A moment bootstrap for the Hubbard model on the square lattice with diagonal bonds at n = 1/4

Spin-½ electrons move on an infinite two-dimensional lattice. The bond vectors, in the lattice basis, are of two types:
  α (sides): (1,0), (0,1), with t = 1
  β (diagonals): (1,1), (1,−1), with t = −0.3
Each site has eight bonds.

  H = −Σ_bonds t T_ij + Σ_sites U d_i,

with T_ij = Σ_σ (c†_iσ c_jσ + h.c.), n_i = n_i↑ + n_i↓ and d_i = n_i↑ n_i↓. Here U = 5. There are n = 1/4 electrons per site, and e is the ground-state energy per site. Which families of operators raise the lower bound on e most?

Bounds on e are rounded outwards (lower ones down, upper ones up), and a tiny safety margin can shift even round values. Gaps and percentages come from the rounded bounds.

For any operators O_a, the matrix ⟨O_a† O_b⟩ is positive semidefinite. The expectation values (moments) of a ground state averaged over the symmetries of H obey this. So the least energy of all symmetric moments that do, and that have the given density, is a lower bound, which a sum of squares certifies. Sites are named by position, so 10 is the site at (1,0). The equation of motion
  [c↑(11), H] = 0.3 [c↑(00) + c↑(02) + c↑(20) + c↑(22)] − [c↑(01) + c↑(10) + c↑(12) + c↑(21)] + 5 n↓(11) c↑(11)
suggests which O to try.

Positive density matrices on single bonds, kept throughout, give e ≥ −1.30001. At that optimum the amplitudes g = ⟨c†_i↑ c_j↑⟩ around a site have Σg² = 8 × 0.125² ≈ 0.125, above Pauli's limit ⟨n↑⟩(1 − ⟨n↑⟩) = 0.125 × 0.875 ≈ 0.109. Operators are taken from windows: those of radius 0 and 1, counted in bonds, around the sites 00 01 02 10 11 hold 5 and 19 sites. Taking as O every c_i and c†_i in the largest window gives −0.64431. That optimum has Σg² = 4 × 0.108² + 4 × 0.090² ≈ 0.079. The site is empty, spin up, spin down or doubly occupied with probabilities 0.750, 0.125, 0.125 and 0, for which Cauchy–Schwarz allows 0.125(√0.750 + √0)² ≈ 0.094. Adding b_iσ = (2n_i,−σ − 1)c_iσ gives −0.63515.

Upper bounds come from trial states. Uncorrelated sites, filled at random so as to minimize just the on-site terms, have energy 0. A Hartree–Fock state (local spins up to 0.12, a net spin of 0.12 per site) gives e ≤ −0.54330. Separate strips holding 3/4 of the bonds, in matrix-product states of bond dimension 120, give e ≤ −0.54129. A gap is the distance from a lower bound to −0.54330, relative to the energy 0.54330 gained over the uncorrelated sites.

Each round now tries every remaining family and keeps the best. One-site operators fill the window of radius 1, and the others that of radius 0, which has 8 bonds. Here a pair i, j is a bond; a triple i, j, k is any three connected sites; l is two bonds from i; ñ_i = n_i − 1; S is the spin. Adjoints and all spin components are included. The 4-site ρ is the density matrix of the sites 00 01 10 11. A ground state also has ⟨[H, O]⟩ = 0, which is tried for number-conserving O of low degree whose equation needs no new moments. Each entry is the rise of the rounded lower bound, in percent of the distance 0.09185 from −0.63515 to the upper bound, and 0 stands for anything under 0.05.
family | new moments at first | round 1 | round 2 | round 3 | round 4
{n_i, n_i², S_i, c†_i c_j} | 132 | 0 | 0.3 | 0.1 | 0
{c_i c_i, c_i c_j} | 53 | 0 | 0 | 0.1 | 0
ñ_i c_j | 103 | 3.7 | 1.6 | 1.1 | kept
S_i c_j | 119 | 11.7 | kept | kept | kept
c†_i c_j c_j | 108 | 0 | 1.2 | 0.4 | 0.2
ñ_i ñ_j | 12 | 0 | 0 | 0 | 0
{c†_i b_j, b†_i b_j} | 217 | 0 | 0 | 0 | 0
S_i b_j | 119 | 11.1 | 1.7 | 0.4 | 0.3
c†_i c_j c_k | 814 | 9.7 | 5.0 | kept | kept
c_i c_j c_k | 194 | 0 | 0 | 0.7 | 0.1
c_i c_l | 6 | 0 | 0 | 0.1 | 0
4-site ρ | 157 | 0 | 0.7 | 0.3 | 0
⟨[H, O]⟩ = 0 | 0 | no equations | no equations | 0 | 0.1
Once S_i c_j is in, the gain from c†_i c_j c_j grows from 0% to 1.2%. Once c†_i c_j c_k is in, the gain from c_i c_j c_k grows from 0% to 0.7%. Most of what S_i b_j offered in round 1 is also supplied by S_i c_j.

In the ladder each row adds to those above it. The last columns are some uncertified means at one optimum. Sums and limits use their unrounded values.
added | moments | largest matrix | seconds for this solve alone | lower bound | gap | T_ij on α | T_ij on β | S_i·S_j on α | S_i·S_j on β | Σg² | its Cauchy–Schwarz limit
bonds only | 18 | 4 | <0.1 | −1.30001 | 139% | 0.500 | −0.500 | 0.000 | 0.000 | 0.125 | 0.094
c_i | 29 | 19 | <0.1 | −0.64431 | 19% | 0.430 | 0.361 | −0.005 | −0.010 | 0.079 | 0.094
b_i | 51 | 38 | <0.1 | −0.63515 | 17% | 0.419 | 0.338 | −0.007 | −0.013 | 0.072 | 0.094
S_i c_j | 170 | 54 | 0.2 | −0.62439 | 15% | 0.410 | 0.320 | −0.010 | −0.026 | 0.068 | 0.099
c†_i c_j c_k | 982 | 108 | 4 | −0.61979 | 14% | 0.408 | 0.317 | −0.007 | −0.013 | 0.067 | 0.100
ñ_i c_j | 1052 | 124 | 5 | −0.61877 | 14% | 0.407 | 0.316 | −0.006 | −0.010 | 0.067 | 0.101
S_i b_j | 1503 | 140 | 11 | −0.61854 | 14% | 0.408 | 0.317 | −0.006 | −0.011 | 0.067 | 0.101
all the others at once | 2083 | 156 | 17 | −0.61820 | 14% | 0.408 | 0.318 | −0.006 | −0.009 | 0.067 | 0.101

From the bound −0.61854 after round 4, leaving out c_i costs 0.00950; b_i costs 0.00943; c†_i c_j c_k costs 0.00341; ñ_i c_j costs 0.00090; S_i c_j costs 0.00072; S_i b_j costs 0.00023.

The gap 0.07490 of the best bound splits among the terms of H by the difference of their uncertified means:
term | coefficient per site | mean in the bound | in the best trial state | part of the gap
d_i | 5 | 0.00144 | 0.00048 | −0.0048
T_ij on α bonds | −2 | 0.40822 | 0.32758 | 0.1613
T_ij on β bonds | 0.6 | 0.31845 | 0.18244 | −0.0816

Result: −0.61820 ≤ e ≤ −0.54330, a gap of 14%.